Casimir bounds for Cu₅ as a bow tie

All 5 sites are Cu²⁺ (s = 1/2). H = Σ J Sᵢ·Sⱼ over 6 bonds (model values, cm⁻¹):
J = 20 on 1–2, 1–3, 1–4, 1–5, 2–3, 4–5
Bound E₀, the lowest of its 32 energies, by splitting H into solvable pieces.

Bounds are rounded outwards (lower ones down, upper ones up). Gaps come from the printed bounds.

If H is a sum of pieces, E₀ is at least the sum of their lowest eigenvalues. S(A) sums the spins on the sites A, so S(A)² = Σ s(s+1) + 2Σ Sᵢ·Sⱼ. Two such spins of sizes a and b, coupled to c (written a ⊗ b → c), have S(A)·S(B) = [c(c+1) − a(a+1) − b(b+1)]/2. Images are under the 8 symmetries generated by (4 5), (2 3) and (2 4)(3 5).

Minimizing each bond, E₀ ≥ −6×20×(1/2)×(1/2 + 1) = −90. That would need S₁·S(2,3,4,5) = −4×0.75 = −3, below its minimum −1.5.

A star is a site with some of its neighbours. A linear program shares the couplings among stars:
  10 S₁·S(2,3,4,5) ≥ −10×(1/2)×(2 + 1) = −15
  10 S₂·S(1,3) ≥ −10×(1/2)×(1 + 1) = −10; likewise S₃·S(1,2), S₄·S(1,5) and S₅·S(1,4)
Pairs in several pieces get their full J: 2×10 = 20 on 1–2, 2–3 (and pairs equivalent by symmetry). So E₀ ≥ −15 − 4×10 = −55. No weights do better: ⟨Sᵢ·Sⱼ⟩ = −0.375 on 1–2, 1–3, 1–4, 1–5; −0.625 on 2–3, 4–5 obeys all such inequalities at this energy. But it makes S(1,2,3)² = 2.25 + 2×(−2×0.375 − 0.625) = −0.5, below its minimum 0.75.

Adding triangles:
  10 S(1,2,3)² ≥ 10×(1/2)×(3/2) = 7.5; likewise S(1,4,5)²
Subtract the squares' s(s+1) terms, 60×0.75 = 45. So E₀ ≥ 2×7.5 − 45 = −30.

Any state's mean energy bounds E₀ from above. A collinear state with 2, 4 down frustrates 1–3, 1–5 and gives −4×5 + 2×5 = −10. In a coupled state Sᵢ acts as gᵢS(A) (projection theorem), with g = 1 at first. Joining A to B adds the energy K times the product S(A)·S(B), where K = Σ J gᵢgⱼ over the bonds between them:
  S₄ with S₅, 1/2 ⊗ 1/2 → 0: product (0 − 0.75 − 0.75)/2 = −0.75, K = 20, energy −15.
  S₂ with S₃, 1/2 ⊗ 1/2 → 0: product (0 − 0.75 − 0.75)/2 = −0.75, K = 20, energy −15.
So E₀ ≤ −2×15 = −30, with S = 1/2 carried by S₁.

method | certified E₀ | relative gap to −30.000
6 bonds | ≥ −90.000 | 200%
+ 15 stars | ≥ −55.000 | 83%
+ 2 triangles | ≥ −30.000 | 0
SDP, ⟨O†O⟩ ≥ 0 for O linear in the spins (3 moments, <0.1 s) | ≥ −45.001 | 50%
SDP, O quadratic (7 moments, <0.1 s) | ≥ −30.0001 | <0.001%
collinear | ≤ −10.000 | 67%
coupled | ≤ −30.000 | 0

The bounds meet: E₀ = −30 cm⁻¹ exactly, and the coupled state minimizes every piece of the last split at once.